A Delsarte–Yudin test of the axes through an eigenspace embedding of the Johnson graph J(11, 3) as a ground state of 1/r⁴ on ℝP⁴³

N = 165 undirected axes in ℝ⁴⁴ act as classical particles. Two at an angle θ have the distance r = sin θ. The energy E sums 1/r⁴ over all 13530 pairs, and E₀ is its minimum. The candidate is the axes through the vertices of the Johnson graph J(11, 3), which is distance-regular with intersection array {24, 14, 6; 1, 4, 9}, projected on the eigenspace 4 of its adjacency matrix and normalized.

Bounds are rounded outwards (lower ones down, upper ones up). Unlike other decimals, differences from a bound (also as percentages) use its printed value.

A vertex has 24, 84, 56 others at graph distances 1, 2, 3. The eigenvalue equation for the inner products t_i at distance i reads 24t₁ = 4, 1 + 9t₁ + 14t₂ = 4t₁, 4t₁ + 14t₂ + 6t₃ = 4t₂, so they are 1/6, −11/84, 3/28. Their squares sum to 15/4 over all vertices, which confirms the dimension 165/(15/4) = 44. For axes these inner products are squared.

With t = cos²θ, a pair has f(t) = 1/(1 − t)². The zonal polynomials of ℝP⁴³ are P₁ = (44t − 1)/43, P₂ = (736t² − 92t + 1)/645, P₃ = (8320t³ − 2400t² + 144t − 1)/6063, P₄ = (74880t⁴ − 37440t³ + 5200t² − 200t + 1)/42441, P₅ = (579072t⁵ − 434304t⁴ + 104832t³ − 9360t² + 260t − 1)/240499, … Decimals are calculated from unrounded values, and then rounded.
t | partners n | f | P₁ | P₂ | P₃ | P₄ | P₅
9/784 | 56 | 614656/600625 | −97/8428 | 157/2477832 | 5.7624×10⁻⁵ | −1.5692×10⁻⁵ | 3.7521×10⁻⁶
121/7056 | 84 | 1.03519988 | −433/75852 | −0.00056004 | 0.00013287 | −2.5515×10⁻⁵ | 4.9816×10⁻⁶
1/36 | 24 | 1296/1225 | 2/387 | −16/10449 | 967/4419927 | −271/8839854 | 4.1494×10⁻⁶
So E/N = ½ Σ n f = 84.828004. The candidate's structure factors S_k = 1 + Σ n P_k are S₁ = 0, S₂ = 732535/796446, S₃ = 1.0196, S₄ = 0.99624, S₅ = 1.0007, so it's a 1-design. Any configuration's S_k are sums of squares, and for h = Σ c_k P_k,
2E/N = 165c₀ − h(1) + Σ n (f − h) + Σ_(k≥1) c_k S_k.
A bound needs h ≤ f and c₁, c₂, … ≥ 0.

Interpolating f at its own 9/784, 9/784, 121/7056, 121/7056, 1/36, 1/36 gives Newton coefficients 614656/600625, 2.07048971, 3.16599789, 4.29910403, 5.54271938, 6.85388899, and h = 1.05065176 + 2.41534323 P₁ + 4.08588439 P₂ + 5.69159479 P₃ + 5.72473002 P₄ + 2.84654317 P₅. It proves E₀/N ≥ 75.771, and misses the candidate by (c₂S₂ + c₃S₃ + c₄S₄ + c₅S₅)/2 ≈ 9.06.

With S₁ = 0 the 164 partners have the mean t = 11/656, so Jensen's inequality suggests a tangent nearby. At t = 1/60, f = 3600/3481 and f′ = 432000/205379, so the tangent is h = 1.04693363 + 2.05562311 P₁. The slack f − h = (3600/205379)(t − 1/60)²(179 − 120t)/(1 − t)² is nonnegative on [0, 1). Hence E₀/N ≥ (165c₀ − h(1))/2 ≈ (165 × 1.04693363 − 10800/3481)/2, and
84.82074 ≤ E₀/N ≤ 84.82801.

These bounds differ by 0.00727, which is 0.55% of the 1.33 saved over random positions. Of the slack, 33.1% comes from t = 9/784, 0.4% from t = 121/7056 and 66.5% from t = 1/36.